Sums of squares for the gap of a spin-1 chain with a polarized valence bond

On an infinite chain with the spin-1 states |+⟩, |0⟩, |−⟩, Ω has amplitudes ⋯A(s₁)A(s₂)⋯, where
A(+) = [[0,2], [0,0]]
A(0) = [[1,0], [0,−4]]
A(−) = [[0,0], [−1,0]]
In H = Σhᵢ, each h projects 2 adjacent sites on the kernel of their density matrix in Ω. Bound the bulk gap Δ.

All bounds are rounded outwards (lower ones down, upper ones up). The percentage width comes from the printed bounds, as does the percentage after “at least”, which is rounded down.

The entries of A(s₁)A(s₂) give the 2-site states that occur in Ω:
(1,1): −2|+−⟩ + |00⟩
(1,2): −8|+0⟩ + 2|0+⟩
(2,1): 4|0−⟩ − |−0⟩
(2,2): 16|00⟩ − 2|−+⟩
They span 4 of 9 dimensions. Products of length 2 span all 2×2 matrices and 3 sites have exactly 4 zero-energy states. So on any longer stretch those differ only by their end indices, and Ω is the infinite chain's only one. The range of h, split into the parts P that it does not mix, is the orthogonal complement, spanned by these orthogonal vectors (squared norms in brackets):
P₁: φ₁ = |++⟩ (1)
P₂: φ₂ = |−−⟩ (1)
P₃: φ₃ = |+0⟩ + 4|0+⟩ (17)
P₄: φ₄ = |+−⟩ + 2|00⟩ + 16|−+⟩ (261)
P₅: φ₅ = |0−⟩ + 4|−0⟩ (17)

The transfer map E(X) = ΣA(s)XA(s)ᵀ is [[1,4], [1,16]] on X₁₁,X₂₂ and −4 on X₁₂ (likewise transposed). From (x + 4)²(x² − 17x + 12) = 0 its top eigenvalue is λ = (17 + √241)/2, with left eigenvector L = diag(1, 15.26) and right R = diag(1, 3.816). The next in modulus is −4, so the correlation length is 0.713.

Upper bound. Superpose, with phases zˣ = e^(ikx), the states in which site x has B in place of A, where B(+) = e₂₂, B(0) = 0, B(−) = 0 in matrix units eᵢⱼ. A term of H feels only the copies with B under it, and each φ with N ≠ 0 contributes (from unrounded λ, L and R, here and below):
φ | N = ⟨φ|BA + zAB⟩ | tr(N†LNR)/‖φ‖²
φ₁ | 2ze₁₂ | 15.262
φ₃ | (−4−16z)e₂₂ | 931.73 + 438.46 cos k
φ₄ | −e₂₁ | 0.058475
The sum 947.05 + 438.46 cos k, over λ²tr(LR) = 15664, is the energy per site: 0.03247 at k = π. Copies 0,1,2,3 sites apart overlap by 0.0605, 0, 0, 0, and the Fourier sum of all overlaps is the squared norm per site, 0.06045. So Δ ≤ 0.538. The single mode Σₓe^(ikx)(Oₓ − ⟨O⟩)Ω with O = |+⟩⟨0| and k = π gives 0.542. Optimizing B on 1, 2, 3, 4, 5 sites (8, 24, 72, 216, 648 parameters, 2 s) gives Δ ≤ 0.53569, 0.535372, 0.535360, 0.535360, 0.535360 at k = π.

A short certificate, checked exactly, is M = {h₁,h₂} + ΣᵢΣ_P aᵢ(P) Pᵢ ≥ 0, where h = ΣP:
P | a₁, a₂ | 1 − Σa
P₁ | 0.25, 0.23 | 0.52
P₂, P₃, P₄, P₅ | 0.2, 0.28 | 0.52
The anticommutators have total weight 1 at distance 1, as in H², and farther terms commute and have products ≥ 0. So the translates of M add up to at most H² − 0.52H, and Δ ≥ 0.52.

Lower bounds. Let εₘ be the least nonzero level of m consecutive terms with open ends. Terms more than 1 apart commute, so their products are ≥ 0, and ‖h‖ ≤ 1. Squaring the block and adding its translates, as Knabe did, then gives Δ ≥ (mεₘ − 1)/(m − 1). More flexibly, a semidefinite program makes Σᵢⱼhᵢhⱼ/(m − |i − j|) − γΣhᵢ/m + Y⊗1 − 1⊗Y ≥ 0 on the block, where Y acts on the excited states of m − 1 terms, within each class of strings that they connect. Over all translates Y cancels and only distant products are missing, so H² ≥ γH and Δ ≥ γ.
m | largest matrix | εₘ ≥ | Knabe | unknowns in Y | γ | seconds
2 | 7 | 13/17 | 9/17 | 5 | 0.52942 | 0.02
3 | 19 | 0.6690 | 0.5035 | 59 | 0.53481 | 0.05
4 | 51 | 0.6224 | 0.496 | 525 | 0.535279 | 0.2
5 | 141 | 0.5965 | 0.495 | 4407 | 0.535345 | 17
6 | 393 | 0.5806 | 0.496 | – | not run | 0.3

What mattered at m = 4. Each version of that inequality is limited by a worst block state (uncertified), whose products at distance 0, 1, … add up to about the best γ, in units of its energy. With Y = 0 it has 14, 36, 36, 14% of its energy on successive terms (averaged over degenerate states), whereas Y forces equal shares.
version | % of its energy in the leading parts of h | products by distance | γ
Y = 0 | P₃: 41, P₅: 41, P₁: 9, P₂: 9, the rest: <1 | 1.000, −0.504, 0.001, ≈0 | 0.496
no products beyond distance 1 | P₃: 49, P₅: 49, P₁: 1, P₂: 1, the rest: <1 | 1.000, −0.467 | 0.5326
full | P₃: 49, P₅: 49, P₁: 1, P₂: 1, the rest: <1 | 1.000, −0.466, 0.001, ≈0 | 0.535279
The best trial state puts 1, 1, 49, <1, 49% of its energy in P₁, P₂, P₃, P₄, P₅ (averaged over 2 degenerate ones).

So 0.535345 ≤ Δ ≤ 0.535360, a width of 0.0028% of the upper bound. The level ε₆ exceeds Δ by at least 8.4%. A ring of 9 sites has gap 0.563 (uncertified), but these bounds are for the infinite chain.